N-representability conditions along a potential curve: starting from two C–H σ bonds of the molecule C[As]=O

We compare three geometries.
A. The molecule CH₃AsO (SMILES C[As]=O). Bond lengths in Å: C–H4, C–H6 1.09.
B. The molecule CH₃AsO, with its C–H4, C–H5 and C–H6 bonds stretched from 1.09 to 1.45 Å.
C. The molecule CH₃AsO, with its C–H4, C–H5 and C–H6 bonds stretched from 1.09 to 2.05 Å.

We keep 4 electrons in 4 localized RHF/def2-SVP orbitals, and freeze the other 46. Filled in the mean field: 1 = σ(C–H4), 2 = σ(C–H6). Empty: 3 = σ*(C–H4), 4 = σ*(C–H6).

H = Σ h_pq E_pq + ½ Σ (pq|rs)(E_pq E_rs − δ_qr E_ps), where E_pq = a_p†a_q + b_p†b_q, and a and b annihilate up and down electrons. Our bounds are for this finite model, defined by these rounded integrals, with h_pq = h_qp, (pq|rs) = (qp|rs) = (rs|pq) and all others zero. Repulsion integrals under 12 were replaced by their mean field. All energies are in millihartree. H leaves out the nuclear repulsion and the frozen electrons' energy, which change with the geometry, so only the gaps can be compared between geometries. Each integral is given at A/B/C.
h11 = −2156/−1785/−1366, h22 = −2151/−1783/−1359, h33 = −1307/−1326/−1227, h44 = −1292/−1309/−1175, h12 = −136/−93/−27, h13 = −170/−163/−164, h14 = −52/−48/10, h23 = −54/−49/16, h24 = −169/−160/−146, h34 = −4/−21/−26
(11|11) = 682/563/404, (11|22) = 404/340/279, (11|33) = 626/546/433, (11|44) = 412/349/283, (22|22) = 688/571/396, (22|33) = 417/357/299, (22|44) = 629/551/424, (33|33) = 628/574/495, (33|44) = 424/370/314, (44|44) = 629/576/492
(12|12) = 17/14/13, (13|13) = 150/154/152, (14|14) = 19/15/12, (23|23) = 20/16/0, (24|24) = 150/156/144, (34|34) = 21/18/16
(11|12) = 18/16/0, (11|14) = 0/0/−16, (11|23) = 27/24/0, (11|24) = 92/86/73, (22|12) = 19/14/0, (22|13) = 93/88/82, (22|14) = 26/24/14, (33|12) = 12/12/0, (33|14) = 0/0/−19, (33|23) = 20/20/0, (33|24) = 99/99/96, (44|12) = 13/0/0, (44|13) = 98/97/93, (44|14) = 19/20/19, (44|24) = 0/0/−17
(12|13) = 0/0/16, (12|14) = 16/12/0, (12|23) = 16/13/0, (12|24) = 0/0/21, (12|34) = 14/12/0, (13|24) = 39/43/42, (13|34) = 0/0/−21, (14|23) = 14/0/0, (14|24) = 0/0/−18, (14|34) = 17/14/0, (23|34) = 18/15/0, (24|34) = 0/0/−13

We want one set of conditions that bounds the energy E of the lowest singlet well at all three geometries. Which are needed where? The variational 2-RDM (two-electron reduced density matrix) lower bound, or bootstrap, is a semidefinite program. Its unknowns are the one- and two-body moments (expectation values), and it minimizes ⟨H⟩ under conditions that the true state meets. The moments that it finds, the minimizer, need not be those of any state. They can be taken real, and averaged over spin rotations. We start with the sum rules ⟨N⟩ = 4, ⟨E_pq N⟩ = 4⟨E_pq⟩ and ⟨S²⟩ = 0, and with ⟨O†O⟩ ≥ 0 for every O that removes two electrons (the P condition), adds two (Q) or moves one (G). At each step we try further conditions, going on to larger ones, up to a limit, if none gains much. We shortlist them by their results, and from that list keep the cheapest that lowers the largest gap at least three quarters as much as the best.

For orbital 1, say, α1 = a1†a1, β1 = b1†b1, α1′ = 1 − α1, n1 = E11, m1 = 2 − n1, S1 is its spin, and z1, s1 and d1 project on zero, single and double occupation. Numbers are computed in floating point unless they are called proved. Proved bounds are rounded outwards. Unproved energies and gains can be off by 1 in their last digit, as we round them so that they add up. Working uses the printed numbers, an expectation value given without working uses the unrounded moments, and a 0 may be a small number rounded.

The upper bounds come from trial states. Their main configurations are given as the number of electrons in each orbital, with their weights rounded down.
At A, the lowest singlet eigenvector is at −5690.872, with 2200 98.3%, 2002 0.75%, 0220 0.75%, 1111 0.11%.
At B, the lowest singlet eigenvector is at −4721.171, with 2200 95.3%, 2002 2.2%, 0220 2.1%, 1111 0.24%, 0022 0.05%, 1102 0.02%.
At C, the lowest singlet eigenvector is at −3649.692, with 2200 84.9%, 0220 7.2%, 2002 6.3%, 0022 0.55%, 1111 0.26%, 1102 0.16%.

Step 1. P, Q and G leave gaps of 1.059, 1.011 and 1.946.

We look at A. We show a few of the moments, rounded, in units of 10⁻⁵. We mostly pick ones that differ a lot from the trial state's, or that a test below depends on.
moment | meaning | trial state | minimizer
m1m2 | holes in σ(C–H4) times holes in σ(C–H6) | 153 | 395
m1n3 | holes in σ(C–H4) times electrons in σ*(C–H4) | 3175 | 3389
m1n4 | holes in σ(C–H4) times electrons in σ*(C–H6) | 175 | 401
m2n3 | holes in σ(C–H6) times electrons in σ*(C–H4) | 180 | 402
n3n4 | electrons in σ*(C–H4) times electrons in σ*(C–H6) | 144 | 395
E31² | a pair from σ(C–H4) to σ*(C–H4) | −17383 | −17989
E42² | a pair from σ(C–H6) to σ*(C–H6) | −17407 | −18011
Against the trial state, the minimizer changes the terms of H that move no electrons by +1.04. Among the others, it saves most on moving a pair from σ(C–H4) to σ*(C–H4) (−0.91), then a pair from σ(C–H6) to σ*(C–H6) (−0.91).
With K = n3 + n4 electrons excited, ⟨K(K − 1)⟩/⟨K⟩ would be 1 for double excitations alone. It is 1.02 in the trial state and 1.20 in the minimizer, whose excitations come in larger bunches.

To find the numbered tests, we scan thousands of simple inequalities at the minimizer, and pick a few that it breaks, favouring short ones with a large estimated gain.

Erdahl's T1 condition is ⟨O†O + OO†⟩ ≥ 0 for any sum O of products of three annihilators. The three-body terms cancel.
(1) This tests the amplitude for moving two electrons from σ(C–H6) and σ*(C–H4) to σ(C–H4) and σ*(C–H6) with the T1 operators u = a2b3a4, v = a1a3b3 and w = a1a4b4, writing (u,v) for ⟨u†v + vu†⟩.
(u,u) = ⟨α2β3α4 + α2′β3′α4′⟩ = ⟨½ m2 − ¼ m2n3 − ¼ m2n4 + ¼ n3n4 − ⅓ S2·S3 + ⅓ S2·S4 − ⅓ S3·S4⟩ = ½(1729) − ¼(402) − ¼(3397) + ¼(395) − ⅓(36) + ⅓(−37) − ⅓(−40) = 2.5
(v,v) = ⟨α1α3β3 + α1′α3′β3′⟩ = ⟨½ m1 + d3 − ½ m1n3⟩ = ½(1724) + 835 − ½(3389) = 2.5
(w,w) = ⟨α1α4β4 + α1′α4′β4′⟩ = ⟨½ m1 + d4 − ½ m1n4⟩ = ½(1724) + 837 − ½(401) = 1498.5
(u,v) = ⟨−a2†a4†a3a1⟩ = ⟨−⅙ E21E43 + ⅙ E41E23⟩ = −⅙(−58) + ⅙(−41) ≈ 2.8
(u,w) = ⟨−a1†b4†b3a2⟩ = ⟨−⅓ E12E43 − ⅙ E42E13⟩ = −⅓(−1186) − ⅙(942) ≈ 238
(v,w) = ⟨a4†b4†b3a3⟩ = ⟨½ E43²⟩ = ½(479) = 239.5
For O = 4u + 3v − w, (O,O) = 16(2.5) + 9(2.5) + 1498.5 + 24(2.8) − 8(238) − 6(239.5) ≈ −1713, which is impossible. The trial state gives 107.

We look at B. The unit is now 10⁻⁴.
moment | meaning | trial state | minimizer
m1m2 | holes in σ(C–H4) times holes in σ(C–H6) | 52 | 91
m2n4 | holes in σ(C–H6) times electrons in σ*(C–H6) | 934 | 967
n3n4 | electrons in σ*(C–H4) times electrons in σ*(C–H6) | 49 | 90
E21² | a pair from σ(C–H4) to σ(C–H6) | 49 | 139
E41E32 | electrons from σ(C–H4) to σ*(C–H6) and from σ(C–H6) to σ*(C–H4) | 374 | 56
Against the trial state, the minimizer changes the terms of H that move no electrons by +1.30. Among the others, it saves most on moving two electrons from σ(C–H4) and σ(C–H6) to σ*(C–H4) and σ*(C–H6) (−0.88), then a pair from σ(C–H6) to σ*(C–H4) (−0.48), then a pair from σ(C–H6) to σ*(C–H6) (−0.45).

(2) This tests the amplitude for moving a pair from σ(C–H4) to σ(C–H6) with the T1 operators u = a2b2a4 and v = a1b1a4.
(u,u) = ⟨α2β2α4 + α2′β2′α4′⟩ = ⟨½ n4 + z2 − ½ m2n4⟩ = ½(497) + 236 − ½(967) = 1
(v,v) = ⟨α1β1α4 + α1′β1′α4′⟩ = ⟨½ n4 + z1 − ½ m1n4⟩ = ½(497) + 225 − ½(94) = 426.5
(u,v) = ⟨a2†b2†b1a1⟩ = ⟨½ E21²⟩ = ½(139) = 69.5
For O = 9u − v, (O,O) = 81(1) + 426.5 − 18(69.5) = −743.5, which is impossible. The trial state gives 113.

We look at C.
moment | meaning | trial state | minimizer
d3 | σ*(C–H4) doubly occupied | 789 | 818
m1n4 | holes in σ(C–H4) times electrons in σ*(C–H6) | 326 | 493
m2n3 | holes in σ(C–H6) times electrons in σ*(C–H4) | 301 | 495
S3·S4 | spin correlation of σ*(C–H4) and σ*(C–H6) | −3 | 30
E41E32 | electrons from σ(C–H4) to σ*(C–H6) and from σ(C–H6) to σ*(C–H4) | 484 | 63
Against the trial state, the minimizer changes the terms of H that move no electrons by +3.12. Among the others, it saves most on moving two electrons from σ(C–H4) and σ(C–H6) to σ*(C–H4) and σ*(C–H6) (−3.49).

(3) This tests the amplitude for moving two electrons from σ(C–H6) and σ*(C–H4) to σ(C–H4) and σ*(C–H6) with the T1 operators u = a1b3a4 and v = a2a3b3.
(u,u) = ⟨α1β3α4 + α1′β3′α4′⟩ = ⟨½ m1 − ¼ m1n3 − ¼ m1n4 + ¼ n3n4 − ⅓ S1·S3 + ⅓ S1·S4 − ⅓ S3·S4⟩ = ½(1692) − ¼(3286) − ¼(493) + ¼(461) − ⅓(−29) + ⅓(−50) − ⅓(30) = −0.5, which is already impossible
(v,v) = ⟨α2α3β3 + α2′α3′β3′⟩ = ⟨½ m2 + d3 − ½ m2n3⟩ = ½(1534) + 818 − ½(495) = 1337.5
(u,v) = ⟨−a1†a4†a3a2⟩ = ⟨−⅙ E12E43 + ⅙ E42E13⟩ = −⅙(−691) + ⅙(754) ≈ 241
For O = 7u − v, (O,O) = 49(−0.5) + 1337.5 − 14(241) = −2061, which is impossible. The trial state gives 286.

(4) The spin of σ*(C–H4) can't pair fully with σ(C–H4) and σ(C–H6) at once. They have spin j ≤ 1, and its product with a spin ½ is at least −(j + 1)/2. So S3·(S1 + S2) ≥ −s3.
⟨s3 + S1·S3 + S2·S3⟩ = 49 + (−29) + (−37) = −17, which is impossible. The trial state gives 14.1. Mixing in 17/31.1 ≈ 55% of the trial state would repair it, so alone it can close at most that much of the gap.

T2 is like T1, but for products of a creator followed by two annihilators. Braces limit O to some orbitals. Three sets in braces give the orbitals for each of O's three factors. Doublet or quartet limits O to that spin. We can ask that a few orbitals have a positive reduced density matrix, with only the electron numbers and spins that the other orbitals can complete. Its higher moments are new unknowns, shared with any other condition on those orbitals.
A condition's cost is its number of Lagrange multipliers: one for an equation or inequality, and r(r + 1)/2 for each spin block with r rows, which makes 424 for P, Q and G. Its gain is the rise in the bound when we add it and solve again.
To search for good orbitals for a type of condition, we estimate the gains of many choices at one geometry, solve with up to three of the most promising, and list the best at that geometry. Other candidates may just take the orbitals of a numbered test. In all we solve with 21 conditions, and list 12.
condition | cost | gain at A | gain at B | gain at C | largest gap
(3) alone | 1 | 0.054 | 0.007 | 0.172 | 1.774
(4) alone | 1 | 0.000 | 0.000 | 0.034 | 1.912
(1) for every choice of orbitals | 24 | 0.795 | 0.143 | 0.000 | 1.946
(2) for every choice of orbitals | 24 | 0.166 | 0.298 | 0.000 | 1.946
T1 on {3}{1,2}{3,4} | 24 | 0.732 | 0.408 | 0.199 | 1.747
doublet T1 on {2}{2,3}{1,2,4} | 28 | 0.169 | 0.135 | 0.223 | 1.723
doublet T2 on {3,4}†{3}{1,2} | 36 | 0.266 | 0.265 | 0.072 | 1.874
T1 on {1,3,4} | 37 | 0.220 | 0.284 | 0.261 | 1.685
T1 on {1,2}{3,4}{3,4} | 39 | 0.901 | 0.529 | 0.215 | 1.731
density matrix of {1,2,3} | 78 | 0.747 | 0.514 | 0.390 | 1.556
density matrix of {1,2,4} | 78 | 0.743 | 0.506 | 0.499 | 1.447
doublet T2 on {1,2,4}†{1,3}{1,3} | 78 | 0.370 | 0.258 | 0.185 | 1.761
We keep the density matrix of {1,2,4}, and the gaps become 0.316, 0.505 and 1.447.

Step 2. The largest gap is at C.
moment | meaning | trial state | minimizer
m1n3 | holes in σ(C–H4) times electrons in σ*(C–H4) | 3179 | 3254
S1·S3 | spin correlation of σ(C–H4) and σ*(C–H4) | −20 | −32
S2·S4 | spin correlation of σ(C–H6) and σ*(C–H6) | −26 | −41
E31E12 | electrons from σ(C–H4) to σ*(C–H4) and from σ(C–H6) to σ(C–H4) | −25 | −91
E31E42 | electrons from σ(C–H4) to σ*(C–H4) and from σ(C–H6) to σ*(C–H6) | −1012 | −1377

(5) This tests the amplitude for moving an electron from σ(C–H6) to σ*(C–H4) with the T1 operators u = a1b3a4, v = b1a2a4 and w = a2a3b3.
(u,u) = ⟨α1β3α4 + α1′β3′α4′⟩ = ⟨½ m1 − ¼ m1n3 − ¼ m1n4 + ¼ n3n4 − ⅓ S1·S3 + ⅓ S1·S4 − ⅓ S3·S4⟩ = 26
(v,v) = ⟨β1α2α4 + β1′α2′α4′⟩ = ⟨½ n4 + ¼ m1m2 − ¼ m1n4 − ¼ m2n4 − ⅓ S1·S2 − ⅓ S1·S4 + ⅓ S2·S4⟩ = 20
(w,w) = ⟨α2α3β3 + α2′α3′β3′⟩ = ⟨½ m2 + d3 − ½ m2n3⟩ = 1399
(u,v) = ⟨−a1†b3†b1a2⟩ = ⟨⅙ E32m1 − ⅓ E31E12⟩ = 35
(u,w) = ⟨−a1†a4†a3a2⟩ = ⟨−⅙ E12E43 + ⅙ E42E13⟩ = 191
(v,w) = ⟨a3†b3†b1a4⟩ = ⟨½ E31E34⟩ = 121
For O = 12u − 9v − w, (O,O) = 144(26) + 81(20) + 1399 − 216(35) − 24(191) + 18(121) = −3203, which is impossible. The trial state gives 1309. So alone it can close at most 3203/4512 ≈ 71% of the gap.

We solve with 13 conditions, and list 7.
condition | cost | gain at A | gain at B | gain at C | largest gap
(5) alone | 1 | 0.000 | 0.000 | 0.031 | 1.416
doublet T2 on {2,4}†{4}{1,3} | 36 | 0.217 | 0.095 | 0.000 | 1.447
T1 on {1,2,3} | 37 | 0.026 | 0.023 | 0.043 | 1.404
quartet T2 on {2,3,4} | 45 | 0.017 | 0.011 | 0.064 | 1.383
T2 on {1,4}†{1}{2,3} | 46 | 0.012 | 0.005 | 0.027 | 1.420
T1 on {1,2}{2,3}{3,4} | 88 | 0.278 | 0.273 | 0.224 | 1.223
doublet T1 on {1,2}{2,4}{1,2,3} | 91 | 0.202 | 0.229 | 0.416 | 1.031
We keep doublet T1 on {1,2}{2,4}{1,2,3}, and the gaps become 0.114, 0.276 and 1.031.

Step 3. The largest gap is at C.
moment | meaning | trial state | minimizer
m2 | holes in σ(C–H6) | 1469 | 1506
n3 | electrons in σ*(C–H4) | 1625 | 1663
S2·S4 | spin correlation of σ(C–H6) and σ*(C–H6) | −26 | −37
E42 | an electron from σ(C–H6) to σ*(C–H6) | −280 | −261
E31E42 | electrons from σ(C–H4) to σ*(C–H4) and from σ(C–H6) to σ*(C–H6) | −1012 | −1205

T2′ extends T2 by letting each of its two squares add its own single annihilators, on any of the same orbitals, to O.
We solve with 16 conditions, and list 7.
condition | cost | gain at A | gain at B | gain at C | largest gap
T1 on {1,2,3} | 37 | 0.000 | 0.001 | 0.005 | 1.026
quartet T2 on {1,4}†{2,4}{1,3,4} | 55 | 0.079 | 0.099 | 0.172 | 0.859
doublet T1 on {1,3}{1,4}{2,4} | 78 | 0.084 | 0.104 | 0.198 | 0.833
density matrix of {2,3,4} | 78 | 0.017 | 0.026 | 0.240 | 0.791
T2′ on {1,2} | 81 | 0.000 | 0.000 | 0.000 | 1.031
doublet T1 | 210 | 0.092 | 0.150 | 0.499 | 0.532
all of T1 | 220 | 0.092 | 0.150 | 0.499 | 0.532
We keep doublet T1, and the gaps become 0.022, 0.126 and 0.532.

Step 4. The largest gap is at C.
moment | meaning | trial state | minimizer
m1m2 | holes in σ(C–H4) times holes in σ(C–H6) | 291 | 241
m1n4 | holes in σ(C–H4) times electrons in σ*(C–H6) | 326 | 275
n3n4 | electrons in σ*(C–H4) times electrons in σ*(C–H6) | 277 | 226
E42 | an electron from σ(C–H6) to σ*(C–H6) | −280 | −292
E31E42 | electrons from σ(C–H4) to σ*(C–H4) and from σ(C–H6) to σ*(C–H6) | −1012 | −1130

We solve with 13 conditions, and list 7.
condition | cost | gain at A | gain at B | gain at C | largest gap
quartet T2 on {1,2,3} | 45 | 0.000 | 0.000 | 0.000 | 0.532
density matrix of {2,3,4} | 78 | 0.006 | 0.006 | 0.124 | 0.408
all of T1 | 220 | 0.000 | 0.000 | 0.000 | 0.532
density matrices of {1,2,3}, {1,3,4} and {2,3,4} | 234 | 0.008 | 0.014 | 0.298 | 0.234
quartet T2 | 300 | 0.000 | 0.000 | 0.000 | 0.532
T2′ on {1,2,3}†{3,4}{1,3,4} | 573 | 0.015 | 0.045 | 0.127 | 0.405
T2 on {1,3,4}†{1,2,3,4}{1,2,3,4} | 1347 | 0.014 | 0.056 | 0.227 | 0.305
We keep the density matrices of {1,2,3}, {1,3,4} and {2,3,4}, and the gaps become 0.014, 0.112 and 0.234.

Step 5. The largest gap is at C. The unit is now 10⁻⁵.
moment | meaning | trial state | minimizer
m1m2 | holes in σ(C–H4) times holes in σ(C–H6) | 2905 | 2633
S1·S3 | spin correlation of σ(C–H4) and σ*(C–H4) | −202 | −246
S2·S4 | spin correlation of σ(C–H6) and σ*(C–H6) | −263 | −311
E42 | an electron from σ(C–H6) to σ*(C–H6) | −2799 | −2758
E31E42 | electrons from σ(C–H4) to σ*(C–H4) and from σ(C–H6) to σ*(C–H6) | −10116 | −11376

We solve with 5 conditions, and list 4.
condition | cost | gain at A | gain at B | gain at C | largest gap
all of T1 | 220 | 0.000 | 0.000 | 0.000 | 0.234
quartet T2 | 300 | 0.000 | 0.000 | 0.000 | 0.234
T2 on {1,2,3,4}†{1,3}{1,2,3,4} | 1386 | 0.001 | 0.034 | 0.044 | 0.190
all of T2′ | 2928 | 0.013 | 0.096 | 0.170 | 0.064
We keep all of T2′, and the gaps become 0.001, 0.016 and 0.064.

The non-parallelity error, the largest gap less the smallest, has gone from 0.935 to 0.063. For comparison, P, Q and G would leave 0.032, 0.141 and 0.580 with all of T1 at a cost of 220.

For the conditions that we kept, the Lagrange multipliers write H as a constant plus terms with nonnegative expectation values (a sum-of-squares certificate, too long to print). Rounding them and the trial states, checking in exact arithmetic and rounding the result outwards proves −5690.874 ≤ E(A) ≤ −5690.872, −4721.187 ≤ E(B) ≤ −4721.170 and −3649.757 ≤ E(C) ≤ −3649.692.
Evaluating the certificate in the trial state shows where the remaining gap at C is, rounded so as to add up: 0.053 in G and 0.011 in all of T2′. The other conditions have under 0.001 each.